Lowest subband of a pair of parallel wires with 150 meV barriers

In this cross-section the outer rectangles reach to infinity. The inner columns are 3, 5 and 8 nm wide, and the inner row is 8 nm high.

  1    2    3    4    5
  6   [7]   8   [9]  10
 11   12   13   14   15

Brackets mark the well material, with V = 0 and effective mass m = 0.067. Elsewhere V = 150 meV and m = 0.084. Bound the lowest level E of −∇·c∇ + V in the plane, where c = (38.1/m) meV·nm². Then bound the probabilities of some well-occupied rectangles.

Bounds, including those on probabilities, are rounded outwards (lower ones down, upper ones up). Gaps and the probabilities' ranges come from the printed bounds.

In meV and nm, c = 568.7 in the well and 453.6 outside. Motion along any one column or row costs at least that line's one-dimensional lowest level ε.

line | well widths | ε ≥
column 1, 6, 11 | no well | 150
column 2, 7, 12 | 8 nm | 36.1
column 3, 8, 13 | no well | 150
column 4, 9, 14 | 8 nm | 36.1
column 5, 10, 15 | no well | 150
row 1, 2, 3, 4, 5 | no well | 150
row 6, 7, 8, 9, 10 | 3 nm and 8 nm | 36
row 11, 12, 13, 14, 15 | no well | 150

With ε as the potential along the other axis, and the smaller c throughout, the adiabatic bound is E ≥ 66.0 by columns and 66.1 by rows. Hard walls around an 8×8 nm rectangle give E ≤ 568.7×π²/32 ≤ 175.5, too high to show binding.

Hersch's method gives each shared border its own number p, and adds p∫ψ² over that border to the energy on one side and −p∫ψ² on the other, which changes nothing in total. Each rectangle then separates into intervals with these Robin coefficients at their ends (c∂ψ/∂n + pψ = 0), and E is at least the lowest rectangle's level. The table gives each interval's two coefficients and its ground state, with rounded constants and coordinates measured within the rectangle, and adds up the exact levels, each rounded down.

rectangle | x ends: ground state | y ends: ground state | level ≥
1 | (open, −142.6): exp(0.314x) | (−126.3, open): exp(−0.278y) | 150 − 44.9 − 35.2 = 69.9
2 | (142.6, −120.3): sinh(0.253x + 1.1) | (−152, open): exp(−0.335y) | 150 − 29.1 − 51.0 = 69.9
3 | (120.3, −130.3): cosh(0.289x + 1.6) | (−138.3, open): exp(−0.305y) | 150 − 37.8 − 42.2 = 70.0
4 | (130.3, 134.5): cos(0.227x − 0.90) | (−216.5, open): exp(−0.477y) | 150 + 23.4 − 103.4 = 70.0
5 | (−134.5, open): exp(−0.297x) | (−134.8, open): exp(−0.297y) | 150 − 39.9 − 40.1 = 70.0
6 | (open, −215.8): exp(0.476x) | (126.3, 126.3): cos(0.224y − 0.89) | 150 − 102.7 + 22.6 = 69.9
7 | (215.8, −19.9): cos(0.273x − 0.95) | (152, 152): cos(0.220y − 0.88) | 42.4 + 27.6 = 70.0
8 | (19.9, −214.3): cosh(0.479x + 0.092) | (138.3, 138.3): cos(0.231y − 0.92) | 150 − 104.1 + 24.1 = 70.0
9 | (214.3, 216.9): sin(0.248(8−x) + 0.58) | (216.5, 216.5): sin(0.248y + 0.58) | 34.9 + 35.0 = 69.9
10 | (−216.9, open): exp(−0.478x) | (134.8, 134.8): cos(0.229y − 0.91) | 150 − 103.8 + 23.7 = 69.9
11 | (open, −142.6): exp(0.314x) | (open, −126.3): exp(0.278y) | 150 − 44.9 − 35.2 = 69.9
12 | (142.6, −120.3): sinh(0.253x + 1.1) | (open, −152): exp(0.335y) | 150 − 29.1 − 51.0 = 69.9
13 | (120.3, −130.3): cosh(0.289x + 1.6) | (open, −138.3): exp(0.305y) | 150 − 37.8 − 42.2 = 70.0
14 | (130.3, 134.5): cos(0.227x − 0.90) | (open, −216.5): exp(0.477y) | 150 + 23.4 − 103.4 = 70.0
15 | (−134.5, open): exp(−0.297x) | (open, −134.8): exp(0.297y) | 150 − 39.9 − 40.1 = 70.0

Hence E ≥ 69.9, set by rectangles 1, 2, 6, 9, 10, 11 and 12. Subdividing tightens this. Each row below uses the optimal p on its grid for the lower bound, and Rayleigh–Ritz with piecewise biquadratic functions for the upper one. Those end in exponential tails.

parts per inner side | per open side | numbers p | lower | upper | gap/upper | time
1 | 1 | 22 | 70.00 | 70.59 | 0.84% | 7 ms
2 | 2 | 104 | 70.07 | 70.21 | 0.20% | 20 ms
4 | 4 | 448 | 70.107 | 70.137 | 0.043% | 40 ms
8 | 8 | 1856 | 70.1186 | 70.1257 | 0.010% | 0.2 s
16 | 17 | 8068 | 70.1222 | 70.1238 | 0.0023% | 0.9 s

Against 70.1238, the adiabatic 66.1 is 5.7% too low, Hersch's 69.9 is 0.32% too low, and the hard-wall value is 2.50 times as high.

Add a potential ±v where the ground state has probability P. As a trial state it gives E(±v) ≤ E ± vP, so with E ≤ 70.1238, Hersch's lower bounds on E(+v) and E(−v) confine P.

place | v | E(+v) ≥ | E(−v) ≥ | proved range of P | best trial state
9 | 2 | 71.7264 | 68.5049 | 80.1% to 81.0% | 80.5%
8 | 5 | 70.3437 | 69.8828 | 4.3% to 4.9% | 4.6%
4 | 5 | 70.3315 | 69.8961 | 4.1% to 4.6% | 4.4%
10 | 5 | 70.3302 | 69.8975 | 4.1% to 4.6% | 4.3%
the barrier | 2 | 70.5003 | 69.7317 | 18.8% to 19.7% | 19.2%